6 to 70 fermions held together by a Coulomb-plus-linear potential

N identical fermions move in the three-dimensional continuum at zero total momentum, with H = Σpᵢ²/2m + Σv(rᵢⱼ) over all pairs and v(r) = r − 2/r. Units are ħ = m = 1. They have two spin states. Bound the bottom E of the spectrum when these hold 3 + 3, 4 + 4, 8 + 8 or 35 + 35 particles.

Bounds are rounded outwards (lower ones down, upper ones up), with each boson energy in the summary rounded up. Gaps come from the printed numbers.

Pairs. At zero total momentum H is the sum over pairs of ap² + v with a = 2/N (Hall–Post), so an even pair is above that operator's lowest even level, and an odd pair above its lowest odd one. Even pairs outnumber odd ones by at most Σ(column − row) over the Young diagram whose columns are the spin populations.
Stars. H is also half the sum, over each choice of a central particle, of the others moving independently around it in ap² + v with a = 1/(N − 1) (Lévy-Leblond). They must fill its levels by Pauli's rule. Let Fₙ be the sum of the lowest n states; labels such as 1p count the levels within a partial wave. A spin state with n particles then contributes [(N − n)Fₙ + nFₙ₋₁]/2.
Upper bounds come from determinants of oscillator orbitals, the lowest being exp(−r²/2s), filled in the order x, y, z, xx, xy, xz, yy, …. With Q quanta, their internal kinetic energy is (Q + (3/2)(N − 1))/2s, and their potential energy is a sum of Talmi integrals Iₖ, the means of v in the densities r²ᵏ exp(−r²/2s). As v is concave in r², any tangent α + λr² lies above it, and that solvable problem bounds E from the same side (envelope theory).

N = 3 + 3. At a = 1/3 the even and odd levels are at least −2.523 and 0.521. The diagram gives −3, so at least 9 of the 15 pairs are odd, and E ≥ 6 × (−2.523) + 9 × 0.521 ≥ −10.45. At a = 1/5 the lowest states are at or above −4.706 (1s) and −0.385 (1p ×3), so E ≥ 3 F₃ + 3 F₂ = 3 × (−5.476) + 3 × (−5.091) ≥ −31.71. The determinant has Q = 4 and ⟨H⟩ = 5.75/s + 5I₀ + 8I₁ + 2I₂. At s = 0.217, I₀, I₁, … ≈ −2.68227, −1.29260, −0.637624, so ⟨H⟩ ≈ 26.498 − 25.027 and E ≤ 1.48. The tangent at r = 1.1 has α ≈ −2.1773 and λ ≈ 1.2059, so E ≤ 15α + 11.5√(12λ) ≤ 11.09.

N = 4 + 4. At a = 1/4 the even and odd levels are at least −3.636 and 0.030. The diagram gives −8, so at least 18 of the 28 pairs are odd, and E ≥ 10 × (−3.636) + 18 × 0.030 ≥ −35.9. At a = 1/7 the lowest states are at or above −6.788 (1s) and −1.097 (1p ×3), so E ≥ 4 F₄ + 4 F₃ = 4 × (−10.079) + 4 × (−8.982) ≥ −76.3. The determinant has Q = 6 and ⟨H⟩ = 8.25/s + (31/4)I₀ + (33/2)I₁ + (15/4)I₂. At s = 0.155, I₀, I₁, … ≈ −3.425, −1.864, −1.157, so ⟨H⟩ ≈ 53.2 − 61.6 and E ≤ −8.4. The tangent at r = 0.954 has α ≈ −2.668 and λ ≈ 1.676, so E ≤ 28α + 16.5√(16λ) ≤ 10.8.

N = 8 + 8. At a = 1/8 the even and odd levels are at least −7.814 and −1.419. The diagram gives −48, so at least 84 of the 120 pairs are odd, and E ≥ 36 × (−7.814) + 84 × (−1.419) ≥ −400.5. At a = 1/15 the lowest states are at or above −14.901 (1s), −3.425 (1p ×3), −3.359 (2s) and −1.026 (1d ×5), so E ≥ 8 F₈ + 8 F₇ = 8 × (−31.613) + 8 × (−30.587) ≥ −497.6. The determinant has Q = 22 and ⟨H⟩ = 22.25/s + (345/16)I₀ + (137/2)I₁ − (77/8)I₂ + (63/2)I₃ + (129/16)I₄. At s = 0.0868, I₀, I₁, … ≈ −4.9463, −2.9841, −2.1365, −1.6164, −1.2457, so ⟨H⟩ ≈ 256.34 − 351.46 and E ≤ −95.1. The tangent at r = 0.823 has α ≈ −3.2337 and λ ≈ 2.4014, so E ≤ 120α + 44.5√(32λ) ≤ 2.1.

N = 35 + 35. At a = 1/35 the even and odd levels are at least −34.96 and −8.61. The diagram gives −1155, so at least 1785 of the 2415 pairs are odd, and E ≥ 630 × (−34.96) + 1785 × (−8.61) ≥ −37394. At a = 1/69 the lowest states are at or above −68.98 (1s), −17.18 (1p ×3), −17.17 (2s), −7.52 (1d ×5), −7.49 (2p ×3), −7.48 (3s), −4.06 (1f ×7), −4.02 (2d ×5), −3.99 (3p ×3), −3.98 (4s) and −2.38 (1g ×9), so E ≥ 35 F₃₅ + 35 F₃₄ = 35 × (−281.61) + 35 × (−279.23) ≥ −19630. The determinant has Q = 210 and ⟨H⟩ = 156.75/s + ⟨V⟩. At s = 0.0199, ⟨H⟩ ≈ 7877 − 13822 and E ≤ −5945. The tangent at r = 0.519 has α ≈ −5.5208 and λ ≈ 8.1166, so E ≤ 2415α + 313.5√(140λ) ≤ −2764.

Summary. The first bound puts every pair in the even level. The gap is between the best lower bound and the upper one, relative to the trial state's kinetic energy.
N | no Pauli rule | parity | stars | upper bound | gap
3 + 3 | −37.85 | −10.45 | −31.71 | 1.48 | 45% (parity)
4 + 4 | −101.9 | −35.9 | −76.3 | −8.4 | 52% (parity)
8 + 8 | −937.7 | −400.5 | −497.6 | −95.1 | 119% (parity)
35 + 35 | −84429 | −37394 | −19630 | −5945 | 174% (stars)
Subtracting the energy of a Gaussian state of as many bosons proves that antisymmetry costs at least −10.45 + 31.00 = 20.55 for N = 6, −35.9 + 84.8 = 48.9 for N = 8, −400.5 + 792.5 = 392.0 for N = 16 and −19630 + 71643 = 52013 for N = 70.